The lowest ¹S level of He, with all forces screened at κ = 0.8

Two electrons move in continuous space around a fixed nucleus of charge 2. In atomic units,
H = p₁²/2 + p₂²/2 − 2exp(−0.8r₁)/r₁ − 2exp(−0.8r₂)/r₂ + exp(−0.8r₁₂)/r₁₂.
The ¹S sector has L = 0, even parity and symmetry in the positions of 1 and 2. Its continuum starts at E∞, the screened 1s energy of He⁺. Enclose its lowest level E₁, relative to the binding energy B₁ = E∞ − E₁, taking the bound on E₂ from a homotopy.

Bounds and the final range are rounded outwards (lower ends down, upper ends up). Gaps and shortfalls come from the printed numbers, unless stated otherwise.

The start. Dropping exp(−0.8r₁₂)/r₁₂ leaves H(0), two electrons in −2exp(−0.8r)/r. Counting nodes in interval arithmetic gives −0.7935043335 ≤ E∞ ≤ −0.7935043334. Every other orbital lies above −0.010, and twice that exceeds E∞, so below E∞ one electron stays in 1s. Screening raises a level by between 0 and 1.6:
orbital | Coulomb | screened ≥ | Coulomb + 1.6
1s | −2.0000 | −0.7936 | −0.4000
There is no 2s level below −0.01.
Adding E∞, the lowest ¹S levels of H(0) are at least −1.5872 (1s²) and −0.8036 (all the rest).

The homotopy. H(t) = H(0) + t exp(−0.8r₁₂)/r₁₂ increases with t, so E₂ ≥ −0.8036, which is H(0)'s bound, holds at t = 1 too, with no intermediate step.

Temple and Lehmann. Take the bound on E₂ as ρ = −0.8036. No level lies between E₁ and ρ, so (H − E₁)(H + 0.8036) ≥ 0. Any ψ with ⟨H⟩ < −0.8036 and variance σ² then gives E₁ ≥ ⟨H⟩ − σ²/(−0.8036 − ⟨H⟩). Temple's bound uses the lowest Rayleigh–Ritz function, and Lehmann's the function that maximizes the right-hand side, among
ψ = P(Ω) exp(−2r₁ − 1.4r₂) + P(Ω − 2) exp(−4.4r₁ − 4.4r₂) + (1 ↔ 2),
where each P(n) is any polynomial of degree n in r₁, r₂, r₁₂ (absent for n < 0). The table gives the Ritz upper bound, that function's variance, the two lower bounds, and the gap from Lehmann to Ritz.
Ω | terms | Ritz | σ² | Temple | Lehmann | gap/B₁ | seconds
0 | 1 | −1.039 | 0.666 | −3.9 | −3.9 | 9.0 | 0.01
1 | 4 | −1.102 | 0.110 | −1.48 | −1.33 | 0.72 | 0.02
2 | 11 | −1.109 | 0.0193 | −1.173 | −1.131 | 0.069 | 0.03
3 | 23 | −1.1102 | 0.00264 | −1.1189 | −1.1148 | 0.015 | 0.07
4 | 42 | −1.11032 | 3.96e-4 | −1.1117 | −1.11101 | 0.0022 | 0.1
5 | 69 | −1.110329 | 5.47e-5 | −1.11051 | −1.110420 | 2.9e-4 | 0.4
6 | 106 | −1.110330 | 6.52e-6 | −1.110352 | −1.110342 | 3.8e-5 | 0.9
7 | 154 | −1.110330085 | 1.631e-6 | −1.1103355 | −1.1103328 | 8.6e-6 | 2
At Ω = 2, by the unrounded values, Lehmann gives up about 9.4e-4 in ⟨H⟩ to cut σ² from 0.0193 to 0.00657. Interval arithmetic certifies −1.1103328 ≤ E₁ ≤ −1.110330085, and the upper bound gives the scale B₁ ≈ 0.3168.

A certificate of 8 terms:
ψ = (1 − 0.43r₂ + 0.38r₁₂ + 0.28r₂² − 0.24r₁r₂ + 0.27r₁² − 0.085r₁₂² + 0.056r₁r₂r₁₂) exp(−2r₁ − 1.4r₂) + (1 ↔ 2)
has ⟨H⟩ ≈ −1.1095 and σ² ≈ 0.00538. Subtracting 0.00538/0.3059 gives E₁ ≥ −1.128, which is 0.056 B₁ short of the upper bound. Refitting without each term in turn, with unrounded coefficients, multiplies the shortfall by 86, 4.5, 30, 5.0, 4.1, 3.0, 5.5, 2.4.

What mattered for E₁. With the space at Ω = 6 restricted in one way at a time, the unrounded bounds lie this far from the unrounded Ritz value at Ω = 7, in units of B₁:
restriction | terms | Ritz above | Lehmann below
full space | 106 | 1.6e-7 | 3.7e-5
without exp(−4.4r₁ − 4.4r₂) | 84 | 8.6e-6 | 0.0015
no r₁₂ in P | 37 | 0.050 | 2.0
even powers of r₁₂ in P | 64 | 0.0040 | 0.87
P linear in r₁₂ | 64 | 0.0013 | 0.10
P quadratic in r₁₂ | 83 | 3.6e-5 | 0.0044

What follows. One unit of energy is about 27.211 eV, and the approximate values come from the lower ends. The last 2 columns show how far each lower bound falls short of the best upper one, divided by that level's scale.
k | Bₖ | ≈ Bₖ in eV | H(0) | Lehmann
1 | 0.316825751 to 0.316828467 | 8.62 | 1.5 | 8.6e-6
Any second ¹S level is bound by at most 0.011.